A donor with mass ratio 2 in a magnetic field of 1.5: a two-sided bound from Temple's inequality, and the terms that raise the lower bound

An electron moves at distance r from a charge 1 fixed at the origin, and at distance ρ from the z axis. Its mass is 2 along z and 1 across, so throughout, the z terms of ∇² and of products of gradients are divided by 2. A magnetic field of strength 1.5 is parallel to z. In the symmetric gauge, and with spin left out, it adds 1.5²/8 times the squared distance from the axis. E is the lowest level with angular momentum 0 about the z axis. In the crystal's effective atomic units
  H = −∇²/2 + V, with V = 9ρ²/32 − 1/r.
The task is to bound E from both sides, without a basis set. Proved bounds are rounded outwards at each step, starting from unrounded values. The window and the final percentages come from the printed energies, and a number after “at most” is rounded up.

The configurations are 0 ≤ ρ ≤ r. The lowest state is unique and has no nodes, so it is a function of r and ρ. With Δ = ∇²,
  |∇r|² = 1/2 + ρ²/(2r²), |∇ρ|² = 1, ∇r·∇ρ = ρ/r, Δr = 2/r − ρ²/(2r³), Δρ = 1/ρ.

Let E₁ be the next level among states of this form, or the start of their continuum if there is none. On these states (H − E)(H − E₁) ≥ 0, as no level lies between. For a trial state with mean ⟨H⟩ < E₁ and variance σ² = ⟨H²⟩ − ⟨H⟩², that gives
  ⟨H⟩ − σ²/(E₁ − ⟨H⟩) ≤ E ≤ ⟨H⟩ (Temple's inequality).
E₁ may be replaced by a proved lower bound that is still above ⟨H⟩, but not by a variational estimate, which is too high. So first bound E₁ from below.

Share the kinetic energy between K = −κ∇²/2 − 1/r and L = −η²∇²/2 + 9ρ²/32, with κ + η² = 1.
Take K first. Raising the mass to 2 in every direction can only lower its levels. It is then hydrogen-like, with levels −1/(κn²), and among all states with this symmetry there is one with n = 1 below those with n = 2. So its two lowest levels are at least K₀ = −1/κ and K₁ = −1/(4κ).
Now take L. This is an oscillator with frequencies 0.75η across the axis and 0 along it. Motion along the axis is free, so the spectrum is continuous from its lowest point. So its two lowest levels are at least L₀ = 0.75η and L₁ = 0.75η.
By Weyl's inequality, E₁ is at least K₁ + L₀ and at least K₀ + L₁. Scan η from 0 to 0.95 in steps of 0.05. Some of the results, including the best, are:
  η | K₁ + L₀ | K₀ + L₁
  0 | −0.250 | −1.000
  0.3 | −0.050 | −0.874
  0.6 | 0.059 | −1.113
  0.9 | −0.641 | −4.589
The best is η = 0.6, which proves E₁ ≥ 0.059.

So use E₁ ≥ 0.059. Now take ψ = P exp(−S). For any function g,
  H(g exp(−S)) = (Wg + ∇S·∇g − Δg/2) exp(−S), with W = V + ΔS/2 − |∇S|²/2.
The variance is the mean square of Hψ/ψ − ⟨H⟩, the deviation of the local energy. Each round shows how much of it lies in a few regions, but chooses its term by scanning a fixed list of 18 terms for P and 3 for S. A constant in a denominator is tried at two values, and the better is used. Terms are ranked by the lower bound that they give. The best term, one of the next four, the one with the lowest ⟨H⟩ and a few drawn at random are shortlisted and optimized more thoroughly, and the best of them is kept. A large variational calculation, which is no part of the proof, is done first to set the regions and the constants, to measure gains and to judge when to stop.
The tables below are only computed. Those of the shortlists use unrounded values, and leave out near-ties with the best. For each state that is kept, P is optimized again after S is rounded, and ⟨H⟩ and σ² are enclosed by quadrature with rigorous error bounds.

Start with S = 1.4r and P = 1. The local energy is
  W = 0.4/r − 0.35ρ²/r³ − 0.49 − 0.49ρ²/r² + 0.28125ρ²,
so its mean and variance follow from those of its terms, which are shown rounded:
  term | mean | covariances with the terms so far
  1/r | 1.4000 | 1.960
  ρ²/r³ | 0.9333 | 1.307, 1.220
  ρ²/r² | 0.66667 | 0.0000, 0.1244, 0.08889
  ρ² | 1.0204 | −0.714, −0.381, 0.1361, 2.082
Then ⟨H⟩ ≈ −0.2963 and σ² ≤ 0.203. Temple's correction is at most 0.203/0.355 ≤ 0.572, which proves −0.869 ≤ E ≤ −0.296.

Round 1. Of four regions, which may overlap, those with the most variance are:
  region | probability | share of σ² | mean deviation there
  r > 1.5 | 21% | 41% | 0.37
  ρ < 0.2 | 7% | 33% | 0.60
  ρ > 1.5 | 12% | 40% | 0.58
With S = αr, some shortlisted terms for P have these values of ∇S·∇g − Δg/2:
  g = ρ⁶/r⁵: −18ρ⁴/r⁵ + 55ρ⁶/(2r⁷) − 35ρ⁸/(4r⁹) + 7αρ⁶/(2r⁶) − 5αρ⁸/(2r⁸)
  g = 1/(2 + r²): 5/(2(2 + r²)²) − αr/(2 + r²)² − αρ²/(r(2 + r²)²) − 2r²/(2 + r²)³ − 2ρ²/(2 + r²)³
  g = r: −1/r + ρ²/(4r³) + α/2 + αρ²/(2r²)
  g = rρ²: −2r − 3ρ²/r + ρ⁴/(4r³) + αρ⁴/(2r²) + 5αρ²/2
  g = ρ⁴/r³: −8ρ²/r³ + 12ρ⁴/r⁵ − 15ρ⁶/(4r⁷) + 5αρ⁴/(2r⁴) − 3αρ⁶/(2r⁶)
With all the parameters optimized again for each shortlisted term:
  term | its coefficient | ⟨H⟩ | σ² | lower bound
  ρ⁶/r⁵ in P | 0.072 | −0.2991 | 0.190 | −0.830
  1/(2 + r²) in P | −34 | −0.3310 | 0.131 | −0.666
  r in P | 0.91 | −0.3303 | 0.0860 | −0.551
  rρ² in P | −0.013 | −0.3066 | 0.138 | −0.684
  ρ⁴/r³ in P | 0.18 | −0.3064 | 0.166 | −0.759
  r² in S | 0.18 | −0.3366 | 0.0624 | −0.494
Keep r² in S. Rounded, S = 1.1r + 0.18r² and P = 1.
Then ⟨H⟩ ≈ −0.3364 and σ² ≤ 0.0625. Temple's correction is at most 0.0625/0.395 ≤ 0.159, which proves −0.496 ≤ E ≤ −0.336.

Round 2. Of four regions, which may overlap, those with the most variance are:
  region | probability | share of σ² | mean deviation there
  r < 0.3 | 5% | 41% | −0.23
  r > 1.5 | 15% | 6% | 0.10
  ρ < 0.2 | 7% | 48% | 0.18
With S = αr + βr², some shortlisted terms for P have these values of ∇S·∇g − Δg/2:
  g = rρ²: −2r − 3ρ²/r + ρ⁴/(4r³) + αρ⁴/(2r²) + 5αρ²/2 + 5βrρ² + βρ⁴/r
  g = rρ⁴: −8rρ² − 5ρ⁴/r + ρ⁶/(4r³) + αρ⁶/(2r²) + 9αρ⁴/2 + 9βrρ⁴ + βρ⁶/r
  g = ρ²/r: −2/r + 5ρ²/(2r³) − 3ρ⁴/(4r⁵) + 3αρ²/(2r²) − αρ⁴/(2r⁴) + 3βρ²/r − βρ⁴/r³
With all the parameters optimized again for each shortlisted term:
  term | its coefficient | ⟨H⟩ | σ² | lower bound
  rρ² in P | −0.017 | −0.33453 | 0.0597 | −0.486
  rρ⁴ in P | −0.0012 | −0.33640 | 0.0604 | −0.489
  ρ²/(0.5 + r) in P | 0.42 | −0.34648 | 0.0272 | −0.4136
  ρ²/r in P | 0.24 | −0.34743 | 0.00655 | −0.3636
Keep ρ²/r in P. Rounded, S = 1.37r + 0.18r² and P = 1 + 0.24ρ²/r.
Then ⟨H⟩ ≈ −0.34745 and σ² ≤ 0.00659. Temple's correction is at most 0.00659/0.406 ≤ 0.0163, which proves −0.3638 ≤ E ≤ −0.3474.

Round 3. Of four regions, which may overlap, those with the most variance are:
  region | probability | share of σ² | mean deviation there
  r < 0.3 | 6% | 24% | 0.01
  r > 1.5 | 11% | 23% | within ±0.005
  ρ < 0.2 | 7% | 24% | within ±0.005
With S = αr + βr², some shortlisted terms for P have these values of ∇S·∇g − Δg/2:
  g = ρ⁴/r²: −8ρ²/r² + 17ρ⁴/(2r⁴) − 2ρ⁶/r⁶ + 3αρ⁴/r³ − αρ⁶/r⁵ + 6βρ⁴/r² − 2βρ⁶/r⁴
  g = r: −1/r + ρ²/(4r³) + α/2 + αρ²/(2r²) + βr + βρ²/r
  g = ρ⁶/r⁵: −18ρ⁴/r⁵ + 55ρ⁶/(2r⁷) − 35ρ⁸/(4r⁹) + 7αρ⁶/(2r⁶) − 5αρ⁸/(2r⁸) + 7βρ⁶/r⁵ − 5βρ⁸/r⁷
With all the parameters optimized again for each shortlisted term:
  term | its coefficient | ⟨H⟩ | σ² | lower bound
  ρ⁴/r² in P | 0.099 | −0.34621 | 0.00430 | −0.3568
  r in P | −0.11 | −0.34723 | 0.00633 | −0.3628
  ρ⁶/r⁵ in P | 0.028 | −0.34755 | 0.00443 | −0.3584
  ρ²/(2 + r) in P | 0.33 | −0.34714 | 0.00415 | −0.3574
  rρ² in P | −0.031 | −0.34809 | 0.00399 | −0.3579
Keep ρ⁴/r² in P, although rρ² in P gives a lower ⟨H⟩. Rounded, S = 1.38r + 0.23r² and P = 1 + 0.23ρ²/r + 0.1ρ⁴/r².
Then ⟨H⟩ ≈ −0.34610 and σ² ≤ 0.00442. Temple's correction is at most 0.00442/0.405 ≤ 0.0110, which proves −0.3572 ≤ E ≤ −0.3461.

Round 4. Of four regions, which may overlap, those with the most variance are:
  region | probability | share of σ² | mean deviation there
  r < 0.3 | 6% | 15% | 0.05
  r > 1.5 | 11% | 48% | −0.03
  ρ < 0.2 | 7% | 20% | 0.06
With S = αr + βr², some shortlisted terms for P have these values of ∇S·∇g − Δg/2:
  g = r³: −9r/2 − 3ρ²/(4r) + 3αr²/2 + 3αρ²/2 + 3βr³ + 3βrρ²
  g = 1/(2 + r²): 5/(2(2 + r²)²) − αr/(2 + r²)² − αρ²/(r(2 + r²)²) − 2βr²/(2 + r²)² − 2βρ²/(2 + r²)² − 2r²/(2 + r²)³ − 2ρ²/(2 + r²)³
  g = r²ρ²: −2r² − 13ρ²/2 + 3αrρ² + αρ⁴/r + 6βr²ρ² + 2βρ⁴
With all the parameters optimized again for each shortlisted term:
  term | its coefficient | ⟨H⟩ | σ² | lower bound
  ρ² in S | 0.14 | −0.348526 | 0.00146 | −0.35212
  ρ⁴/(2 + r)² in P | −0.43 | −0.348153 | 0.00115 | −0.35097
  r² − ρ² in S | −0.14 | −0.348525 | 0.00147 | −0.35212
  r³ in P | −0.032 | −0.345970 | 0.00404 | −0.35594
  1/(2 + r²) in P | −0.32 | −0.347095 | 0.00254 | −0.35334
  r²ρ² in P | −0.012 | −0.347440 | 0.00225 | −0.35297
  ρ⁶/r⁵ in P | 0.013 | −0.346594 | 0.00385 | −0.35609
Keep ρ⁴/(2 + r)² in P, although ρ² in S gives a lower ⟨H⟩. Rounded, S = 1.4r + 0.17r² and P = 1 + 0.227ρ²/r + 0.115ρ⁴/r² − 0.43ρ⁴/(2 + r)².
Then ⟨H⟩ ≈ −0.348109 and σ² ≤ 0.00117. Temple's correction is at most 0.00117/0.407 ≤ 0.00288, which proves −0.35099 ≤ E ≤ −0.34810.

Round 5. Of four regions, which may overlap, those with the most variance are:
  region | probability | share of σ² | mean deviation there
  r < 0.3 | 6% | 24% | −0.002
  r > 1.5 | 11% | 43% | −0.023
  ρ < 0.2 | 7% | 28% | 0.011
With S = αr + βr², some shortlisted terms for P have these values of ∇S·∇g − Δg/2:
  g = r²: −5/2 + αr + αρ²/r + 2βr² + 2βρ²
  g = ρ⁴/r³: −8ρ²/r³ + 12ρ⁴/r⁵ − 15ρ⁶/(4r⁷) + 5αρ⁴/(2r⁴) − 3αρ⁶/(2r⁶) + 5βρ⁴/r³ − 3βρ⁶/r⁵
With all the parameters optimized again for each shortlisted term:
  term | its coefficient | ⟨H⟩ | σ² | lower bound
  r² in P | 0.067 | −0.348230 | 0.00102 | −0.35073
  ρ²/(2 + r) in P | −0.12 | −0.348361 | 9.22×10⁻⁴ | −0.35063
  r² − ρ² in S | −0.066 | −0.348574 | 6.78×10⁻⁴ | −0.35024
  ρ²/(r(2 + r)) in P | 0.23 | −0.348361 | 9.22×10⁻⁴ | −0.35063
  ρ⁶/r⁵ in P | 0.015 | −0.348338 | 7.05×10⁻⁴ | −0.35007
  ρ⁴/r³ in P | 0.021 | −0.348330 | 7.62×10⁻⁴ | −0.35020
Keep ρ⁶/r⁵ in P, although r² − ρ² in S gives a lower ⟨H⟩. Rounded, S = 1.4r + 0.16r² and P = 1 + 0.22ρ²/r + 0.09ρ⁴/r² − 0.4ρ⁴/(2 + r)² + 0.014ρ⁶/r⁵.
Then ⟨H⟩ ≈ −0.348311 and σ² ≤ 7.22×10⁻⁴. Temple's correction is at most 7.22×10⁻⁴/0.407 ≤ 0.00178, which proves −0.35010 ≤ E ≤ −0.34831.

Round 6. Of four regions, which may overlap, those with the most variance are:
  region | probability | share of σ² | mean deviation there
  r < 0.3 | 6% | 9% | −0.002
  r > 1.5 | 11% | 58% | −0.014
  ρ < 0.2 | 7% | 22% | 0.014
With S = αr + βr², some shortlisted terms for P have these values of ∇S·∇g − Δg/2:
  g = ρ⁴: −8ρ² + 4αρ⁴/r + 8βρ⁴
  g = ρ²: −2 + 2αρ²/r + 4βρ²
With all the parameters optimized again for each shortlisted term:
  term | its coefficient | ⟨H⟩ | σ² | lower bound
  ρ⁴ in P | no gain (meaning under about 1% of what is left to gain)
  ρ² in P | −0.032 | −0.348460 | 5.82×10⁻⁴ | −0.34989
  r² in P | 0.093 | −0.348378 | 5.69×10⁻⁴ | −0.34977
Keep r² in P, although ρ² in P gives a lower ⟨H⟩. Rounded, S = 1.41r + 0.22r² and P = 1 + 0.223ρ²/r + 0.08ρ⁴/r² − 0.29ρ⁴/(2 + r)² + 0.015ρ⁶/r⁵ + 0.085r².
Then ⟨H⟩ ≈ −0.348393 and σ² ≤ 5.70×10⁻⁴. Temple's correction is at most 5.70×10⁻⁴/0.407 ≤ 0.00141, which proves −0.34981 ≤ E ≤ −0.34839.

Round 7. Of four regions, which may overlap, those with the most variance are:
  region | probability | share of σ² | mean deviation there
  r < 0.3 | 6% | 13% | −0.005
  r > 1.5 | 11% | 59% | −0.021
  ρ < 0.2 | 7% | 21% | 0.010
With all the parameters optimized again for each shortlisted term:
  term | its coefficient | ⟨H⟩ | σ² | lower bound
  ρ⁴ in P | −0.0037 | −0.348402 | 5.36×10⁻⁴ | −0.34972
  rρ² in P | −0.033 | −0.348553 | 3.46×10⁻⁴ | −0.34940
  ρ² in P | −0.040 | −0.348565 | 4.46×10⁻⁴ | −0.34966
  r²ρ² in P | −0.0046 | −0.348430 | 4.91×10⁻⁴ | −0.34964
  r³ in P | 0.038 | −0.348490 | 4.18×10⁻⁴ | −0.34952
Keep rρ² in P, although ρ² in P gives a lower ⟨H⟩. Rounded, S = 1.415r + 0.18r² and P = 1 + 0.226ρ²/r + 0.078ρ⁴/r² − 0.16ρ⁴/(2 + r)² + 0.015ρ⁶/r⁵ + 0.057r² − 0.032rρ².
Then ⟨H⟩ ≈ −0.3485459 and σ² ≤ 3.51×10⁻⁴. Temple's correction is at most 3.51×10⁻⁴/0.407 ≤ 8.63×10⁻⁴, which proves −0.349409 ≤ E ≤ −0.348545.
Only seven rounds were planned, so stop here.

The window is 8.6×10⁻⁴ wide, at most 7.9×10⁻⁴ of the binding energy below the continuum at 0.75. The large variational calculation gives E ≈ −0.348710 and E₁ ≤ 0.496 (computed). So 81% of the window lies below E, and a better bound on E₁ could cut Temple's correction by at most 52%.